A sum of squares for two coupled anharmonic coordinates

(a) A particle in two dimensions has H = −∇² + V with V = 2x⁴ + x²y²/4 + y⁴ − x² (ħ²/2m = 1). E₀ is its lowest energy. Enclose E₀ between a sum of squares and a Gaussian.
(b) As in (a), with V = 2x⁴ + x²y²/2 + y⁴ − x².
(c) As in (a), with V = 2x⁴ + 2x²y² + y⁴ − x².

Bounds are rounded outwards (lower ones down, upper ones up). Gaps and percentages come from the rounded numbers as printed.

(a) For any real vector field W, H = ΣAᵢ†Aᵢ + U with Aᵢ = ∂ᵢ + Wᵢ and U = V + div W − |W|². So E₀ ≥ min U.

W = (x, y) has div W = 2 and |W|² = x² + y², so
  U = 2x⁴ + x²y²/4 + y⁴ − 2x² − y² + 2
    = 2(x² + y²/16 − 1/2)² + (127/128)(y² − 56/127)² + 166/127
and E₀ ≥ 166/127 > 1.30.

Upper bound. Let ψ² be Gaussian with variances (α, β) and mean 0, so that its kinetic energy is 1/(4α) + 1/(4β). Here ⟨V⟩ = 6α² + αβ/4 + 3β² − α. With α = 1/3 and β = 1/3, E₀ ≤ (3/4 + 3/4) + (2/3 + 1/36 + 1/3 − 1/3) = 79/36 < 2.20.

So 1.30 ≤ E₀ ≤ 2.20, a gap of 40% of the zero-point energy (2.24). Numerically (uncertified) E₀ ≈ 2.119. On the same scale the lower bound misses it by 37%, and the upper by 3.6%.

(b) W = (x, y) has div W = 2 and |W|² = x² + y², so
  U = 2x⁴ + x²y²/2 + y⁴ − 2x² − y² + 2
    = 2(x² + y²/8 − 1/2)² + (31/32)(y² − 12/31)² + 42/31
and E₀ ≥ 42/31 > 1.354.

Upper bound. Here ⟨V⟩ = 6α² + αβ/2 + 3β² − α. With α = 1/3 and β = 1/3, E₀ ≤ (3/4 + 3/4) + (2/3 + 1/18 + 1/3 − 1/3) = 20/9 < 2.223.

So 1.354 ≤ E₀ ≤ 2.223, a gap of 38% of the zero-point energy (2.27). Numerically (uncertified) E₀ ≈ 2.1470. On the same scale the lower bound misses it by 35%, and the upper by 3.3%.

(c) W = (4x/3, 4y/3) has div W = 8/3 and |W|² = 16x²/9 + 16y²/9, so
  U = 2x⁴ + 2x²y² + y⁴ − 25x²/9 − 16y²/9 + 8/3
    = 2(x² + y²/2 − 25/36)² + (1/2)(y² − 7/18)² + 527/324
and E₀ ≥ 527/324 > 1.62.

Upper bound. Here ⟨V⟩ = 6α² + 2αβ + 3β² − α. With α = 1/3 and β = 1/3, E₀ ≤ (3/4 + 3/4) + (2/3 + 2/9 + 1/3 − 1/3) = 43/18 < 2.39.

So 1.62 ≤ E₀ ≤ 2.39, a gap of 32% of the zero-point energy (2.42). Numerically (uncertified) E₀ ≈ 2.297. On the same scale the lower bound misses it by 28%, and the upper by 3.8%.